# A lower bound from local energies: one C–C σ bond and one C–H σ bond of cyclopropanol with its C3–C4 bond stretched to 1.90 Å

Cyclopropanol (C₃H₆O, SMILES OC1CC1, with its heavy atoms numbered from the left), with its C3–C4 bond stretched from 1.50 to 1.90 Å. Bond lengths in Å: C4–H9 1.07. We keep 4 electrons in 4 atom-centred combinations of RHF/6-31G orbitals, and freeze the other 28. They are 1 = sp(C4→H9), 2 = s(H9), 3 = p(C3→C4), 4 = p(C4→C3). Only the Coulomb integrals (pp|qq) and the larger exchange integrals (pq|pq) are kept, and the mean field of the others is included in h. Off-diagonal elements of h that are smaller than 20 millihartree are dropped.

H = Σ h_pq E_pq + ½ Σ (pq|rs) (E_pq E_rs − δ_qr E_ps), where E_pq = a†_p↑ a_q↑ + a†_p↓ a_q↓. It is defined by these rounded integrals, in units of 5 millihartree, with h_pq = h_qp and (pq|rs) = (qp|rs) = (rs|pq). Any others are zero.
h11 = −372, h22 = −288, h33 = −249, h44 = −342, h12 = −85, h13 = −6, h14 = −8, h23 = −5, h34 = −36
(11|11) = 162, (11|22) = 100, (11|33) = 57, (11|44) = 123, (22|22) = 165, (22|33) = 43, (22|44) = 75, (33|33) = 126, (33|44) = 67, (44|44) = 128
(14|14) = 14

Proved bounds are rounded outwards, and the gaps between them come from the printed numbers. Means, estimates and other approximate numbers below are rounded one at a time, so a list of them can miss its exact total in the last digit, and one that shows as zero may just be small. The bounds and gains that are used to compare choices come from unrounded coefficients, so a proof with rounded ones can differ from them. Choices that are combined are tuned again together, so their gains do not simply add.

The aim is to bound the lowest energy E with two up and two down electrons from below, using only a guess at the sizes of the ground state's amplitudes.

## A trial state

For an upper bound use a Gutzwiller state ψ. Start from the determinant with these molecular orbitals, given as unnormalized combinations of orbitals 1 to 4:
two electrons in each of (19, 20, 0, 0) and (0, −1, 20, 16)
Expand it in occupations of the original orbitals, and multiply each term by g_p for every doubly occupied p, with g = (1, 0.7, 0.55, 0.8).
Let z1 be the number of electrons in orbital 1 minus one, m1 its up electrons minus its down electrons, and so on. Summing exactly over the determinants of ψ gives, after rounding,
⟨z⟩ ≈ (0.11, −0.10, 0.02, −0.02)
⟨z²⟩ ≈ (0.42, 0.42, 0.31, 0.31)
The off-diagonal elements of h contribute −233.048 to its energy and the rest of H −751.149, both rounded up, so E ≤ −984.19.

## One square for each pair of determinants

Choose any positive number u_I for each determinant I. If H connects I and J by the element t, take the vector v = u_J |I⟩ ± u_I |J⟩, with the sign of t. The nonnegative operator |t| v v†/(u_I u_J) has that same element, and has |t| u_J/u_I and |t| u_I/u_J on its diagonal. Subtracting one of these for every such pair leaves a diagonal operator, with the values
e_I = H_II − Σ_J |H_IJ| u_J/u_I, summed over J ≠ I.
So E is at least the lowest of these local energies, which is Barta's inequality. The off-diagonal elements of H are the h_pq, for an electron that moves between p and q, and the exchange integrals (pq|pq), for two opposite spins that change places or a pair that moves. Measure the local energies from −800, the lowest H_II, and write a determinant by what each orbital holds.

Taking every u = 1 gives Gershgorin's bound.

The lowest local energies are those of these determinants, and of any with the same sum:
|↑↓↓↑⟩: 0 − 2·85 − 2·36 − 2·6 = −254
|↑↓↑↓⟩: 14 − 2·85 − 2·36 − 2·8 − 14 − 2·5 = −268
|20↑↓⟩: 40 − 2·85 − 2·36 − 8 − 6 − 5 = −221
So E ≥ −800 − 268 = −1068. The mean local energy, weighted by u², is about −115.81.
That mean is the energy of u itself when the signs are ignored, so no choice of u can give a bound above it.

## Improving the guess

Raising u for a determinant raises its own local energy and lowers its neighbours'. So u should grow where the local energy is lowest. Take u to be a product of factors g^f, like a Jastrow factor, where each f is a simple function of the occupations. These are the families to try:
- each orbital's charge: z1, z2, z3, z4
- Gutzwiller factors: z1², z2², z3², z4²
- spins across the strong hops: m1 m2, m3 m4
- charges across the strong hops: z1 z2, z3 z4
- both ends of a strong hop charged: z1² z2², z3² z4²
- other pairs of charges: z1 z3, z1 z4, z2 z3, z2 z4
- other coupled spins: m1 m3, m1 m4, m2 m3
A family is promising if it accounts for much of the variation in the local energy. So each round shows the share of its variance, weighted by u², that a least-squares fit gains from the family. But the bound depends only on the lowest local energies, so a family helps only if it tells those determinants from their neighbours. The last column is the lowest local energy with that family added, when all the g are tuned to make it highest (computed, not proved). We take the best by that column, for up to four rounds. After each choice we tune the g with a preference for values near 1, round them, and then adjust them in steps of 0.01 to raise the bound. That preference, as well as the rounding, can leave the bound below the value in the table.

## Round 1

| family | share of the variance | lowest local energy |
| --- | --- | --- |
| each orbital's charge | 5% | −268.0 |
| Gutzwiller factors | 21% | −239.7 |
| spins across the strong hops | 48% | −234.0 |
| charges across the strong hops | 33% | −244.6 |
| both ends of a strong hop charged | 0% | −242.5 |
| other pairs of charges | 69% | −254.3 |
| other coupled spins | 15% | −250.1 |

Take spins across the strong hops. Tuning, rounding and adjusting the g gives
u = 0.94^(m1 m2) · 0.83^(m3 m4)

The lowest local energies are those of these determinants, and of any with the same sum, where the ratios are shown rounded:
|↑↓↓↑⟩: 0 − 170·0.94 − 72·0.83 − 12·0.78 ≈ −228.92
|↑↓↑↓⟩: 14 − 170·0.940 − 72·0.830 − 26·0.780 − 14·0.609 ≈ −234.37
|2020⟩: 74 − 170·1.06383 − 72·1.20482 − 40·1.00000 ≈ −233.60
So E ≥ −800 − 234.37 = −1034.37. The mean local energy, weighted by u², is about −129.70.

## Round 2

| family | share of the variance | lowest local energy |
| --- | --- | --- |
| each orbital's charge | 6% | −220.1 |
| Gutzwiller factors | 6% | −223.2 |
| charges across the strong hops | 30% | −216.7 |
| both ends of a strong hop charged | 0% | −221.0 |
| other pairs of charges | 48% | −206.3 |
| other coupled spins | 6% | −225.5 |

Take other pairs of charges. Tuning, rounding and adjusting the g gives
u = 0.9^(m1 m2) · 0.69^(m3 m4) · 2.01^(z1 z3) · 1.38^(z1 z4) · 2.08^(z2 z3) · 1.58^(z2 z4)

The lowest local energies are those of these determinants, and of any with the same sum, where the ratios are shown rounded:
|↑↓↓↑⟩: 0 − 170·0.900 − 72·0.690 − 12·0.309 ≈ −206.39
|2002⟩: 126 − 170·1.2293 − 72·1.6035 − 12·0.7003 ≈ −206.84
|0022⟩: 140 − 14·10.0857 − 16·4.3826 − 12·5.7695 − 10·6.6057 ≈ −206.61
So E ≥ −800 − 206.84 = −1006.84. The mean local energy, weighted by u², is about −173.54.

## Round 3

| family | share of the variance | lowest local energy |
| --- | --- | --- |
| each orbital's charge | 20% | −194.9 |
| Gutzwiller factors | 5% | −204.3 |
| charges across the strong hops | 5% | −204.3 |
| both ends of a strong hop charged | 6% | −202.6 |
| other coupled spins | 5% | −202.0 |

Take each orbital's charge. Tuning, rounding and adjusting the g gives
u = 0.83^(m1 m2) · 0.69^(m3 m4) · 2.03^(z1 z3) · 1.41^(z1 z4) · 2.11^(z2 z3) · 1.61^(z2 z4) · 1.01^(z1) · 0.87^(z2) · 1.06^(z3) · 1.06^(z4)

The lowest local energies are those of these determinants, and of any with the same sum, where the ratios are shown rounded:
|↑↓↓↑⟩: 0 − 85·0.96356 − 85·0.71495 − 72·0.69000 − 6·0.29608 − 6·0.26881 ≈ −195.74
|2020⟩: 74 − 170·0.94471 − 72·1.31926 − 16·0.45277 − 10·0.52988 − 14·0.10312 ≈ −195.57
|2200⟩: 207 − 14·11.766 − 10·8.402 − 16·4.836 − 12·6.338 ≈ −195.18
So E ≥ −800 − 195.75 = −995.75. The mean local energy, weighted by u², is about −177.95.

## Round 4

| family | share of the variance | lowest local energy |
| --- | --- | --- |
| Gutzwiller factors | 16% | −193.2 |
| charges across the strong hops | 16% | −193.2 |
| both ends of a strong hop charged | 18% | −191.8 |
| other coupled spins | 16% | −190.8 |

Take other coupled spins. Tuning, rounding and adjusting the g gives
u = 0.83^(m1 m2) · 0.69^(m3 m4) · 2.15^(z1 z3) · 1.77^(z1 z4) · 1.85^(z2 z3) · 1.67^(z2 z4) · 1.01^(z1) · 0.87^(z2) · 1.07^(z3) · 1.06^(z4) · 1.67^(m1 m3) · 1.33^(m1 m4) · 1.28^(m2 m3)

The lowest local energies are those of these determinants, and of any with the same sum, where the ratios are shown rounded:
|↑↓↓↑⟩: 0 − 85·0.945225 − 85·0.701344 − 36·0.683253 − 36·0.670542 − 6·0.276825 − 6·0.246650 ≈ −191.84
|2020⟩: 74 − 170·0.9465 − 72·1.3094 − 16·0.3890 − 10·0.3273 − 14·0.0854 ≈ −191.87
|02↑↓⟩: 101 − 85·1.42583 − 85·1.37208 − 36·0.74952 − 36·0.63521 − 5·0.39471 − 8·0.23574 − 6·0.26471 ≈ −192.12
So E ≥ −800 − 192.13 = −992.13. The mean local energy, weighted by u², is about −183.98.

## Where the slack is

The bound is about 7.94 below the upper bound. In ψ the squares account for 6.18 of that, and local energies above the lowest for 1.75. Rounding accounts for the remaining 0.01. A perfect u would make all the local energies equal, and give about −987.46 (computed, not proved), which is the lowest energy if every off-diagonal element of H is made negative. The rest of the way to E is the price of ignoring the signs, which can't all be favourable around every loop of moves.

## Result

So −992.13 ≤ E ≤ −984.19 is proved for this Hamiltonian. The window is 7.94 wide (about 40 millihartree). Diagonalizing in floating point gives E ≈ −984.92, which isn't part of the proof.

# The same method for 4 electrons in 4 orbitals of cyclopropanol with its C3–C4 bond stretched to 2.30 Å

Cyclopropanol (C₃H₆O, SMILES OC1CC1, with its heavy atoms numbered from the left), with its C3–C4 bond stretched from 1.50 to 2.30 Å. Bond lengths in Å: C4–H9 1.07. We keep 4 electrons in 4 atom-centred combinations of RHF/6-31G orbitals, and freeze the other 28. They are 1 = sp(C4→H9), 2 = s(H9), 3 = sp(C3), 4 = p(C4). Only the Coulomb integrals (pp|qq) and the larger exchange integrals (pq|pq) are kept, and the mean field of the others is included in h. Off-diagonal elements of h that are smaller than 20 millihartree are dropped.

H = Σ h_pq E_pq + ½ Σ (pq|rs) (E_pq E_rs − δ_qr E_ps), where E_pq = a†_p↑ a_q↑ + a†_p↓ a_q↓. It is defined by these rounded integrals, in units of 5 millihartree, with h_pq = h_qp and (pq|rs) = (qp|rs) = (rs|pq). Any others are zero.
h11 = −333, h22 = −269, h33 = −228, h44 = −296, h12 = −85, h13 = 4, h34 = 20
(11|11) = 162, (11|22) = 100, (11|33) = 43, (11|44) = 113, (22|22) = 165, (22|33) = 36, (22|44) = 71, (33|33) = 114, (33|44) = 53, (44|44) = 106
(14|14) = 12

The aim is to bound the lowest energy E with two up and two down electrons from below, using only a guess at the sizes of the ground state's amplitudes.

## A trial state

For an upper bound use a Gutzwiller state ψ. Start from the determinant with these molecular orbitals, given as unnormalized combinations of orbitals 1 to 4:
two electrons in each of (20, 20, 0, −1) and (0, 0, 10, −7)
Expand it in occupations of the original orbitals, and multiply each term by g_p for every doubly occupied p, with g = (0.95, 0.7, 0.55, 0.55).
Summing exactly over the determinants of ψ gives, after rounding,
⟨z⟩ ≈ (0.12, −0.12, 0.17, −0.17)
⟨z²⟩ ≈ (0.41, 0.41, 0.28, 0.28)
The off-diagonal elements of h contribute −199.30 to its energy and the rest of H −682.05, both rounded up, so E ≤ −881.35.

## One square for each pair of determinants

The off-diagonal elements of H are the h_pq, for an electron that moves between p and q, and the exchange integrals (pq|pq), for two opposite spins that change places or a pair that moves. Measure the local energies from −722, the lowest H_II, and write a determinant by what each orbital holds.

Taking every u = 1 gives Gershgorin's bound.

The lowest local energies are those of these determinants, and of any with the same sum:
|↑↓↓↑⟩: 0 − 2·85 − 2·20 − 2·4 = −218
|↑↓↑↓⟩: 12 − 2·85 − 2·20 − 12 = −210
|↑↓20⟩: 36 − 2·85 − 2·20 − 4 = −178
So E ≥ −722 − 218 = −940. The mean local energy, weighted by u², is about −75.25.

## Improving the guess

Take u to be a product of factors g^f, like a Jastrow factor, where each f is a simple function of the occupations. These are the families to try:
- each orbital's charge: z1, z2, z3, z4
- Gutzwiller factors: z1², z2², z3², z4²
- spins across the strong hops: m1 m2
- charges across the strong hops: z1 z2
- both ends of a strong hop charged: z1² z2²
- other pairs of charges: z1 z3, z1 z4, z2 z4, z3 z4
- other coupled spins: m1 m3, m1 m4, m3 m4
The last column is the lowest local energy with that family added, when all the g are tuned to make it highest (computed, not proved).

## Round 1

| family | share of the variance | lowest local energy |
| --- | --- | --- |
| each orbital's charge | 14% | −218.0 |
| Gutzwiller factors | 22% | −194.2 |
| spins across the strong hops | 34% | −196.9 |
| charges across the strong hops | 23% | −198.8 |
| both ends of a strong hop charged | 1% | −197.4 |
| other pairs of charges | 44% | −199.2 |
| other coupled spins | 32% | −195.3 |

Take Gutzwiller factors. Tuning, rounding and adjusting the g gives
u = 0.69^(z1²) · 1.32^(z2²) · 0.51^(z3²) · 1.8^(z4²)

The lowest local energies are those of these determinants, and of any with the same sum, where the ratios are shown rounded:
|↑↓↓↑⟩: 0 − 170·0.9108 − 40·0.9180 − 8·0.3519 ≈ −194.37
|2020⟩: 48 − 170·1.098 − 40·1.089 − 12·1.000 ≈ −194.22
|0↑2↓⟩: 64 − 85·1.9130 − 20·3.5294 − 8·2.8417 ≈ −191.93
So E ≥ −722 − 194.38 = −916.38. The mean local energy, weighted by u², is about −53.22.

## Round 2

| family | share of the variance | lowest local energy |
| --- | --- | --- |
| each orbital's charge | 11% | −176.7 |
| spins across the strong hops | 15% | −193.5 |
| charges across the strong hops | 19% | −188.6 |
| both ends of a strong hop charged | 1% | −193.0 |
| other pairs of charges | 20% | −176.5 |
| other coupled spins | 15% | −190.2 |

Take other pairs of charges. Tuning, rounding and adjusting the g gives
u = 0.88^(z1²) · 0.99^(z2²) · 0.44^(z3²) · 0.84^(z4²) · 1.74^(z1 z3) · 1.81^(z1 z4) · 1.19^(z2 z4) · 0.56^(z3 z4)

The lowest local energies are those of these determinants, and of any with the same sum, where the ratios are shown rounded:
|↑↓20⟩: 36 − 85·0.9966 − 85·0.7616 − 40·1.5152 − 4·0.6188 ≈ −176.53
|20↑↓⟩: 47 − 170·1.14784 − 20·0.75503 − 20·0.57693 − 4·0.50000 ≈ −176.77
|2020⟩: 48 − 170·1.00338 − 40·1.32446 − 12·0.07314 ≈ −176.43
So E ≥ −722 − 176.78 = −898.78. The mean local energy, weighted by u², is about −109.07.

## Round 3

| family | share of the variance | lowest local energy |
| --- | --- | --- |
| each orbital's charge | 10% | −166.1 |
| spins across the strong hops | 42% | −175.5 |
| charges across the strong hops | 0% | −176.5 |
| both ends of a strong hop charged | 0% | −174.8 |
| other coupled spins | 42% | −173.9 |

Take each orbital's charge. Tuning, rounding and adjusting the g gives
u = 0.94^(z1²) · 0.87^(z2²) · 0.46^(z3²) · 0.72^(z4²) · 1.57^(z1 z3) · 1.86^(z1 z4) · 1.3^(z2 z4) · 0.58^(z3 z4) · 1.01^(z1) · 0.9^(z2) · 1.25^(z3) · 0.88^(z4)

The lowest local energies are those of these determinants, and of any with the same sum, where the ratios are shown rounded:
|↑↓↓↑⟩: 0 − 85·0.9178 − 85·0.7287 − 20·0.8111 − 20·0.4020 − 4·0.3409 − 4·0.2225 ≈ −166.47
|2020⟩: 48 − 170·0.99299 − 40·1.12352 − 12·0.06130 ≈ −166.48
|02↑↓⟩: 92 − 170·1.37225 − 20·0.73920 − 20·0.44113 − 4·0.39540 ≈ −166.47
So E ≥ −722 − 166.49 = −888.49. The mean local energy, weighted by u², is about −119.18.

## Round 4

| family | share of the variance | lowest local energy |
| --- | --- | --- |
| spins across the strong hops | 53% | −164.9 |
| charges across the strong hops | 0% | −166.1 |
| both ends of a strong hop charged | 0% | −164.0 |
| other coupled spins | 53% | −161.4 |

Take other coupled spins. Tuning, rounding and adjusting the g gives
u = 0.93^(z1²) · 0.9^(z2²) · 0.76^(z3²) · 0.96^(z4²) · 1.38^(z1 z3) · 1.56^(z1 z4) · 1.25^(z2 z4) · 0.55^(z3 z4) · 1.1^(z1) · 0.98^(z2) · 1.16^(z3) · 0.8^(z4) · 1.44^(m1 m3) · 1.5^(m1 m4) · 0.41^(m3 m4)

The lowest local energies are those of these determinants, and of any with the same sum, where the ratios are shown rounded:
|↑↓↑↓⟩: 12 − 85·0.9786 − 85·0.7768 − 20·0.8215 − 20·0.3907 − 12·0.0811 ≈ −162.43
|2020⟩: 48 − 170·0.9626 − 40·1.1467 − 12·0.0538 ≈ −162.16
|2002⟩: 160 − 170·1.177 − 40·2.948 − 8·0.504 ≈ −162.04
So E ≥ −722 − 162.43 = −884.43. The mean local energy, weighted by u², is about −152.66.

## Where the slack is

The bound is about 3.08 below the upper bound. In ψ the squares account for 1.67 of that, and local energies above the lowest for 1.41. A perfect u would make all the local energies equal, and give about −882.11 (computed, not proved), which is the lowest energy if every off-diagonal element of H is made negative. The rest of the way to E is the price of ignoring the signs, which can't all be favourable around every loop of moves.

## Result

So −884.43 ≤ E ≤ −881.35 is proved for this Hamiltonian. The window is 3.08 wide (about 15 millihartree). Diagonalizing in floating point gives E ≈ −882.10, which isn't part of the proof.